A spin-5 Bose gas with collision energies 4, 0, 0, 6, 6, 3: bounds for all particle numbers

N bosons of spin f = 5 share one spatial mode, so each has 11 states. With n_F the number of pairs of total spin F = 0, 2, 4, 6, 8, 10,
H = 4 n₀ + 6 n₆ + 6 n₈ + 3 n₁₀.
Bound the ground-state energy E_N for every N, and the energy per pair e = lim 2E_N/N².

Bounds are rounded outwards (lower ones down, upper ones up), and the certificate's constant and x_F terms down. Gaps and percentages come from the printed numbers, and pair fractions are rounded to sum to 1.

The energy per pair is linear in the fractions x_F of pairs with each F, and any condensate bounds it from above. In one Zeeman state the x_F are squared Clebsch–Gordan coefficients, and the energies are about 3 for |5⟩, 4.421 for |4⟩, 4.746 for |3⟩, 3.417 for |2⟩, 3.062 for |1⟩ and 3.332 for |0⟩. The lowest has x = (0, 0, 0, 0, 0, 1). Among all superpositions of two Zeeman states, the following have the two lowest interior minima. The state √p |5⟩ + √(1 − p) |−5⟩ has 3 p² + 3 (1 − p)² + (90437/46189) p(1 − p), which is 367571/184756 ≤ 1.990 at p = 1/2. The state √p |5⟩ + √(1 − p) |−4⟩ has at most 3 p² + (84/19) (1 − p)² + 2.1812 p(1 − p), which is at most 2.305 at p = 0.636. A search over all 11 amplitudes finds nothing below the best of these, so e ≤ 1.990, with x ≈ (0.091, 0.262, 0.126, 0.020, 0.001, 0.500).

For k = 1, …, 10, the rank-k multipole's square, N + 2 Σ R_k(F) n_F with the 6j symbol R_k(F) = 11{5 5 F; 5 5 k}, isn't negative. So G_k = Σ R_k(F) x_F ≥ −1/(N − 1), which tends to 0. Minimizing over the x_F under such conditions bounds e from below. Start from e ≥ 0 at x₂ = 1, and each time impose the violated one that gains most. Bounds come from the unrounded minima.
1. G₁ = (−30 x₀ − 27 x₂ − 20 x₄ − 9 x₆ + 6 x₈ + 25 x₁₀)/30 is −0.9 there. Imposing G₁ ≥ 0 gives e ≥ 1.333, at x₄ = 5/9 and x₁₀ = 4/9. In its place, G₃ (which was −0.45) would give no gain, G₆ (which was −0.38) would give no gain and G₈ (which was −0.45) would give no gain.
2. G₄ = (234 x₀ + 36 x₂ − 107 x₄ + 36 x₆ + 36 x₈ + 36 x₁₀)/234 is −0.186 there. Imposing G₄ ≥ 0 gives e ≥ 1.456, at x₂ ≈ 0.263, x₄ ≈ 0.252 and x₁₀ ≈ 0.485. In its place, G₇ (which was −0.23) would give 1.440.
3. G₈ = (41990 x₀ − 18734 x₂ + 6460 x₄ + 14611 x₆ + 2001 x₈ + 25 x₁₀)/41990 is −0.0783 there. Imposing G₈ ≥ 0 gives e ≥ 1.583, at x₀ ≈ 0.035, x₂ ≈ 0.183, x₄ ≈ 0.301 and x₁₀ ≈ 0.481. In its place, G₆ (which was −0.053) would give 1.549.
4. G₇ = (−6630 x₀ + 3366 x₂ − 2720 x₄ + 2439 x₆ + 1089 x₈ + 25 x₁₀)/6630 is −0.064 there. Imposing G₇ ≥ 0 gives e ≥ 1.889, at x₀ ≈ 0.013, x₂ ≈ 0.183, x₄ ≈ 0.269, x₆ ≈ 0.078 and x₁₀ ≈ 0.457.
5. G₆ = (13260 x₀ − 5066 x₂ + 2040 x₄ − 1271 x₆ + 4614 x₈ + 225 x₁₀)/13260 is −0.015 there. Imposing G₆ ≥ 0 gives e ≥ 1.934, at x₀ ≈ 0.050, x₂ ≈ 0.222, x₄ ≈ 0.200, x₆ ≈ 0.050 and x₁₀ ≈ 0.478.
All 10 now hold. As Σ x_F = 1,
4 x₀ + 6 x₆ + 6 x₈ + 3 x₁₀ ≥ 1.934 + 1.185 G₁ + 6.733 G₈ + 6.413 G₇ + 2.931 G₆ + 1.4349 x₈,
so for every N, 1.934 N(N − 1) − 17.262 N ≤ 2E_N ≤ (367571/184756) N(N − 1). This certificate is rounded.

Unrounded, the best condensate has, for k ≤ 8, G₁ = 0, G₂ ≈ 0.58, G₃ = 0, G₄ ≈ 0.15, G₅ = 0, G₆ ≈ 0.017, G₇ = 0, G₈ ≈ 0.00060. With its energy rounded up to 1.990, the excess of 0.056 over 1.934 comes from the certificate's terms (multiplier times value in the unrounded state), led by 2.931·0.0170 for G₆ (89%), 6.733·0.000595 for G₈ (7%) and 1.4349·0.000920 for x₈ (2%). The other 2% is rounding.

Any q of the bosons have at least the q-particle ground energy, so that energy per pair also bounds e. It can be taken for the plain H, or after subtracting the best multiples of the G_k.
q | levels | e ≥, plain | e ≥, with G_k | gap | time
2 | 6 | 0.000 | 1.934 | 3.2% | 1 ms
3 | 18 | 1.008 | 1.934 | 3.2% | 0.2 s
4 | 55 | 1.276 | 1.934 | 3.2% | 0.4 s
6 | 338 | 1.590 | 1.937 | 3.0% | 1 s
Gaps are shares of 247/66 − 1.990, the gain over the mean pair energy. So 1.937 ≤ e ≤ 1.990, with the lower bound from the row q = 6, whose own certificate isn't printed. With the energy capped at that upper bound, the linear program proves that the optimal condensate has 0.012 ≤ x₀ and a spin per boson, √(30 G₁), of at most 1.19.

At finite N, the bounds on E_N are:
N | ≥ (same certificate) | ≥ (linear program at this N) | ≤ (diagonalization) | ≤ (condensate)
5 | −23.9 | 8.5 | 15.2 | 19.9
6 | −22.8 | 14.6 | 23.9 | 29.9
8 | −14.9 | 31.2 | 48.3 | 55.8
9 | −8.1 | 41.6 | 64.0 | 71.7
12 | 24.0 | 81.7 | 121.3 | 131.4